Two spin-½ fermions in a row of four wells, in one dimension

Two spin-½ fermions (ħ = m = 1) move in the continuum on the whole line, in the potential v(x) = −3 exp(−(x + 3.75)²) − 3 exp(−(x + 1.25)²) − 3 exp(−(x − 1.25)²) − 3.5 exp(−(x − 3.75)²). They have the softened dipolar repulsion w(r) = 0.5/(r² + 1)^(3/2). E is the lowest singlet, and E′ the lowest triplet.

Bounds, including those on v, orbital energies and Onsager's cost, are rounded outwards (lower ones down, upper ones up). Tabulated gaps come from the printed numbers.

Cutting the line at ±8 with Neumann conditions can only lower E, and v ≥ −0.001 outside. With one or two particles out there, their repulsion dropped and the rest bounded as below, the energy is at least −2.439 − 0.001 = −2.440 or −2 × 0.001 = −0.002. So a lower bound for |x| < 8 holds on the whole line, up to −2.440.

Inside the cuts, orbitals 1 to 4 have energies of at least −2.439, −2.186, −2.039, −1.876. Dropping w gives E ≥ −2 × 2.439 = −4.878.

Onsager: w is positive definite, so the two particles with countercharges 0.1, 0.2, 0.4 and 0.9 at −3.75, −1.25, 1.25 and 3.75 have energy ≥ 0, self-terms included. In place of their repulsion, v gains 0.1w(|x + 3.75|) + 0.2w(|x + 1.25|) + 0.4w(|x − 1.25|) + 0.9w(|x − 3.75|), at a cost of ½(2 + 0.1² + 0.2² + 0.4² + 0.9²)w(0) + 0.46w(2.5) + 0.22w(5) + 0.09w(7.5) ≤ 0.768. The new levels inside the cuts give E ≥ −2 × 2.125 − 0.768 = −5.018, worse than dropping w.

A preliminary trial state gives E ≤ −4.65. Bazley's inequality w ≥ P[P(w + c)⁻¹P]⁻¹P − c holds for any projection P and shift c > 0. If P keeps the orbital products with energy under the cutoff −4.65 + c, all others stay at or above −4.65, and a finite matrix gives the bound. For the orbitals (1,1) alone, ⟨w⟩ ≈ 0.287 would become 1/2.762 − 0.15 ≈ 0.212 at c = 0.15. The cutoff −4.5 keeps (1,1) and (1,2), where 1/(w + 0.15) ≈ [[2.762, −0.676], [−0.676, 5.932]]. From unrounded entries and orbital energies, H becomes [[−4.6553, 0.0424], [0.0424, −4.6008]], which gives −4.679. The best trial state's main configurations in the first eight orbitals have these uncertified weights.
orbitals | energy | in that matrix's lowest state | in the best trial state
(1,1) | −2 × 2.439 = −4.878 | 0.7701 | 0.5921
(1,2) | −2.439 − 2.186 = −4.625 | 0.2299 | 0.3901
(1,3) | −2.439 − 2.039 = −4.478 | left out | 0.0084
(2,2) | −2 × 2.186 = −4.372 | left out | 0.0029
(2,3) | −2.186 − 2.039 = −4.225 | left out | 0.0028
(3,3) | −2 × 2.039 = −4.078 | left out | 0.0015
(3,4) | −2.039 − 1.876 = −3.915 | left out | 0.0007
all others | – | under 0.0005 | 0.0015

Rayleigh–Ritz with walls at ±8 gives upper bounds, and gaps are relative to w's effect, 0.221.
c | cutoff | Neumann states | lower | upper | gap | time
0.15 | −4.5 | 2 | −4.679 | −4.648 | 14% | 80 ms
0.5 | −4.15 | 6 | −4.664 | −4.652 | 5.4% | 80 ms
2 | −2.65 | 16 | −4.6578 | −4.6556 | 1.0% | 90 ms
5 | 0.35 | 73 | −4.65687 | −4.65661 | 0.12% | 0.11 s
10 | 5.35 | 183 | −4.656793 | −4.656761 | 0.014% | 0.19 s
30 | 25.35 | 604 | −4.6567863 | −4.6567841 | 0.0010% | 1.6 s
At the fixed cutoff 5.35, c = 0.5 gives −4.6571848, c = 5 gives −4.6568205, c = 10 gives −4.6567928 and c = 11 gives only the omitted states' 5.35 − 11 = −5.65. Altogether −4.6567863 ≤ E ≤ −4.6567841. Even without w, the enclosures of the orbital energies would leave a gap of 1.3×10⁻⁶.

The same method encloses the other state.
state | bound without w (inside the cuts) | main orbitals and weight | lower | upper | minus E
lowest triplet | −4.625 | (1,2), 99% | −4.6130798 | −4.6130705 | [0.0437043, 0.0437158]

Other repulsions give:
w | E | E′ − E
0.05/(r² + 1)^(3/2) | [−4.84940, −4.84938] | [0.22640, 0.22643]
0.125/(r² + 1)^(3/2) | [−4.80843, −4.80841] | [0.18723, 0.18727]
0.25/(r² + 1)^(3/2) | [−4.74561, −4.74560] | [0.12728, 0.12731]
0.75/(r² + 1)^(3/2) | [−4.62482, −4.62481] | [0.01642, 0.01644]